Onsager's lower bound for Ti²⁰⁺

Ti²⁰⁺ (helium-like titanium) has 2 electrons and a fixed nucleus, with H = Σᵢ(−½∇ᵢ² − 22/rᵢ) + W (continuum, nonrelativistic, atomic units), where W = 1/r₁₂. Bound its lowest energy E by replacing W with a one-electron potential.

Bounds are rounded outwards (lower ones down, upper ones up). Gaps and percentages come from the printed numbers.

The Hartree–Fock determinant 1s² ¹S gives E ≤ −470.36. Its repulsion, 13.53, is a spherical Hartree energy of 27.06 less X = 13.53 for exchange and self-interaction. Dropping W leaves two hydrogenic 1s electrons, so E ≥ −22²(2/2) = −484.00.

Smear each electron into a unit cloud ∝ exp(−|x − xᵢ|²/s²). By Newton's theorem two clouds repel by at most 1/rᵢⱼ, and the 2 clouds minus any screening charge σ have positive Coulomb energy, a square that we drop. If σ is a sum of Gaussians with charges q and radii a,

W ≥ Σᵢu(rᵢ) − D,  u(r) = Σq erf(r/√(a² + s²))/r − 1/(√(2π)s),  D = ΣΣqq′/√(π(a² + a′²)).

The electrons are now independent, so E is at least the sum of the 2 lowest levels of −½∇² − 22/r + u, less D. One Gaussian, with q = 1.98, a = 0.1 and s = 0.08, makes u = 1.98 erf(r/√0.0164)/r − 1/(0.08√(2π)) and D = 1.98²/(0.1√(2π)) ≤ 15.65. Sturm counts bound the levels from below, per electron: 1s² −231.31, so E ≥ −462.62 − 15.65 = −478.27.

The width may depend on position: each electron takes the allowed one that makes u largest. Each row refits the parameters (the first four rows start from the later ones), and its gap is measured from the upper bound.

Gaussians in σ | total charge | allowed widths | E ≥ | gap | gap/X | seconds
1 | 1.98 | 0.08 | −478.27 | 7.91 | 0.585 | 0.5
2 | 2 | 0.08 | −478.25 | 7.89 | 0.583 | 0.2
2 | 1.99 | 0.07, 0.099 | −478.07 | 7.71 | 0.570 | 0.2
2 | 1.98 | 0.067, 0.083, 0.11 | −478.00 | 7.64 | 0.565 | 0.3
1 | 1.95 | all | −477.98 | 7.62 | 0.563 | 0.3
2 | 1.99 | all | −477.94 | 7.58 | 0.560 | 0.3

Of the first row's gap, more Gaussians alone remove 0.25%, free widths alone 3.7%, and both 4.2%.

With the single width 0.08, (q, a) = (0.6, 0.084), (1.4, 0.11) gives D ≤ 15.67 and, per electron, the lower bounds 1s² −231.29, so E ≥ −462.58 − 15.67 = −478.25.

The last row's (q, a) = (0.63, 0.064), (1.36, 0.11) gives D ≤ 16.78 (the unrounded sum of self-energies near 2.47, 6.71 and a cross term near 7.60). At a few radii, with one term for each Gaussian and the smeared electron's self-energy last, adding the terms as rounded:

r | best s | u(r) | screened charge 22 − ru
0.05 | 0.068 | 6.9 + 11.3 − 5.9 = 12.3 | 21.4
0.1 | 0.089 | 5.1 + 9.3 − 4.5 = 9.9 | 21.0
0.2 | 0.15 | 2.89 + 5.93 − 2.66 = 6.16 | 20.8

Its lowest levels, beside those of the bare nucleus:

subshell | electrons | −22²/2n² | level ≥ | running sum
1s | 2 | −242 | −230.58 | −461.16

So E ≥ −461.16 − 16.78 = −477.94, and the gap of 7.58 is 1.6% of the upper bound's size and 56% of the repulsion. Deleting each Gaussian in turn, without refitting, costs 1.6 and 5.5.

Evaluating each step in the determinant splits the gap (uncertified):

source | first row | last row
smearing | 5.700 | 5.205
square: clouds about their mean | 2.145 | 2.330
square: that mean minus σ | 0.002 | 0.002
the rest: orbital relaxation, mesh and rounding | 0.063 | 0.043

The hole energy, u minus the potential of σ, stands in for exchange. Per electron:

orbital | ⟨r⟩ | s there | exchange | hole energy | ratio
1s | 0.069 | 0.075 | −6.76 | −8.84 | 1.3

The gap is 3.3% of the 1s orbital's binding energy, 228.